Moment hierarchy for the spin-1 Heisenberg model on the star lattice, J = (1, 0.2)

Spins 1 sit on the infinite star lattice (3.12²). Its 2D cell has six sites (A1 to A6), and A6(0,−1) is A6 shifted by (0,−1) cells. Each cell's nine bonds form two symmetry classes:
class 1, J₁ = 1: A1–A2, A1–A3, A2–A3, A4–A5, A4–A6, A5–A6 (making triangles)
class 2, J₂ = 0.2: A1–A6(0,−1), A2–A4, A3–A5(−1,0) (making dimers)
H = Σ J Sᵢ·Sⱼ counts each bond once, with ħ = 1. Bound the ground-state energy per site, e.

Bounds and proved ranges are rounded outwards (lower ends down, upper ends up), and a tiny safety margin can shift even round values. Gaps and percentages come from the printed numbers.

Let c₁, c₂ be the means of ⟨S·S⟩ over each class. Then e = c₁ + 0.1 c₂. Adding angular momenta shows 2c₁ + c₂ ≥ −4 on a three-arm star (A1, A2, A3, A6(0,−1)) and 3c₁ ≥ −3 on a triangle (A1, A2, A3). Multiplying by 0.1 and 4/15 and summing gives e ≥ −1.2000.

Any state bounds e from above. These repeat a unit along the given cell vectors, perhaps with commuting or disjoint gates on top, so that interval arithmetic can evaluate them on the infinite lattice.
optimized unit | repeated by | e ≤
six unentangled spins | (1,0) (0,1) | −0.6 + 10⁻⁶
six spins with 9 commuting gates exp(−iθSᶻSᶻ), one a bond, in local axes | (1,0) (0,1) | −0.8236
two 9-site clusters | (1,0) (1,−3) | −1.0061
two 9-site clusters joined by five 3-site gates | (1,0) (1,−3) | −1.0115

The matrix ⟨P†Q⟩ over any list of operators is positive semidefinite in every state. A ground state averaged over symmetries keeps its energy, so entries can be equated under translations and 12 point operations, and many vanish or coincide by spin symmetries and time reversal. Optimizing over the remaining entries, or moments, is a semidefinite program, whose dual certificate is verified in interval arithmetic. The list is centred on A1, with 1 included, and reach is the sum of an operator's sites' distances from the centre, in bonds. For example, with A1, A2, A6(0,−1) as sites 0 to 2, the matrix's real part, summed over components, includes
P \ Q | S₀ | S₁ | S₂ | iS₀×S₁ | iS₀×S₂
S₀ | 2 | c₁ | c₂ | −c₁ | −c₂
S₁ | c₁ | 2 | ⟨S₁·S₂⟩ | c₁ | 0
S₂ | c₂ | ⟨S₁·S₂⟩ | 2 | 0 | c₂
iS₀×S₁ | −c₁ | c₁ | 0 | 4 − c₁ − ⟨(S₀·S₁)²⟩ | 2⟨S₁·S₂⟩ − Re⟨(S₀·S₁)(S₀·S₂)⟩
iS₀×S₂ | −c₂ | 0 | c₂ | 2⟨S₁·S₂⟩ − Re⟨(S₀·S₁)(S₀·S₂)⟩ | 4 − c₂ − ⟨(S₀·S₂)²⟩

rung | operators added (how many) | moments | e ≥ | relative gap to −1.0115 | uncertified c₁, c₂ | seconds
1 | Sᵢ to reach 1 (4) | 3 | −1.2001 | 19% | −1.00, −2.00 | <0.1
2 | Sᵢ to reach 8 (81) | 99 | −1.2001 | 19% | −1.00, −2.00 | <0.1
3 | Sᵢ·Sⱼ on bonds to reach 12 (64) | 208 | −1.2001 | 19% | −1.00, −2.00 | 0.2
4 | Sᵢ×Sⱼ on bonds to reach 14 (85) | 491 | −1.0327 | 2.1% | −0.97, −0.62 | 1
5 | rank-2 SᵢSⱼ on bonds to reach 12 (64) | 491 | −1.0327 | 2.1% | −0.97, −0.62 | 1
6 | products of spins two steps apart to reach 5 (48) | 928 | −1.0285 | 1.7% | −0.97, −0.59 | 2
7 | three-spin products to reach 5 (40) | 1363 | −1.0162 | 0.46% | −0.98, −0.36 | 4
8 | Sᵢ·Sⱼ on bonds to reach 16 (110); Sᵢ×Sⱼ on bonds to reach 16 (110); rank-2 SᵢSⱼ on bonds to reach 16 (110); products of spins two steps apart to reach 15 (390); three-spin products to reach 14 (216) | 4960 | −1.0161 | 0.45% | −0.98, −0.36 | 100
Rank 2 is the symmetric traceless part of the tensor product, and pairs two steps apart get all three products. Three-spin products live on connected triples, as Sᵢ(Sⱼ·Sₖ) and Sᵢ·(Sⱼ×Sₖ).

Starting from rung 7's −1.0162, each group of operators is either dropped or extended by one shell, and the extensions' gains were used to choose rung 8:
operators | e ≥ if dropped | next reach (how many) | moments | e ≥ if extended
Sᵢ | −1.0215 | not run | – | –
Sᵢ·Sⱼ on bonds | −1.0174 | 13 (80) | 1415 | −1.0162
Sᵢ×Sⱼ on bonds | −1.0213 | 15 (104) | 1480 | −1.0162
rank-2 SᵢSⱼ on bonds | −1.0162 | 13 (80) | 1415 | −1.0162
products of spins two steps apart | −1.0170 | 6 (72) | 1502 | −1.0161
three-spin products | −1.0285 | 6 (64) | 1596 | −1.0161
Dropping three-spin products costs most, 0.0123 or 262% of that rung's gap. Adding Sᵢ×Sⱼ on bonds gained 0.1674 at first, but only 0.0051 of that is lost by dropping them now.

Rung 8 raises the −1.2000 worked out above to −1.0161, with a separate certificate that isn't printed. So −1.0161 ≤ e ≤ −1.0115, which is 0.4115 to 0.4161 below the unentangled state's −0.6. Diagonalizing 12 sites with periods (1,0) (1,−2) gives an uncertified −1.0166, which the lower bound rules out for the infinite lattice. Minimizing and maximizing a mean under rung 7 and e ≤ −1.0115 bounds it too.
symmetry-averaged mean | rung 8, uncertified | best trial state | proved range
c₁ | −0.980 | −0.989 | −0.996 to −0.953
c₂ | −0.357 | −0.227 | −0.585 to −0.157
S·S on A1–A4 (2 steps) | 0.160 | not run | 0.074 to 0.249
S·S on A1–A5 (3 steps) | −0.080 | not run | −0.367 to 0.193
S·S on A1–A2(0,−1) (3 steps) | −0.086 | not run | −0.277 to 0.175 (valid, but the solve stopped short)
S·S on A1–A2(−1,0) (4 steps) | 0.045 | not run | −0.192 to 0.316
S·S on A1–A1(0,1) (4 steps) | 0.042 | not run | not run

At other values of J₂, rung 7 and a state with commuting gates, its repeating unit and angles chosen afresh for each row, give these bounds, beside the rung's uncertified means:
J₂ | e ≥ | e ≤ | relative gap | c₁ | c₂ | S·S on A1–A4
−0.4 | −1.0544 | −0.8912 | 18% | −0.95 | 0.53 | −0.29
−0.2 | −1.0137 | −0.8182 | 24% | −0.99 | 0.28 | −0.14
0 | −1.0001 | −0.7519 | 33% | −1.00 | 0.00 | 0.00
0.4 | −1.0796 | −0.9135 | 18% | −0.90 | −0.89 | 0.33
0.6 | −1.1855 | −1.0195 | 16% | −0.83 | −1.20 | 0.41
1 | −1.4591 | −1.2673 | 15% | −0.71 | −1.50 | 0.44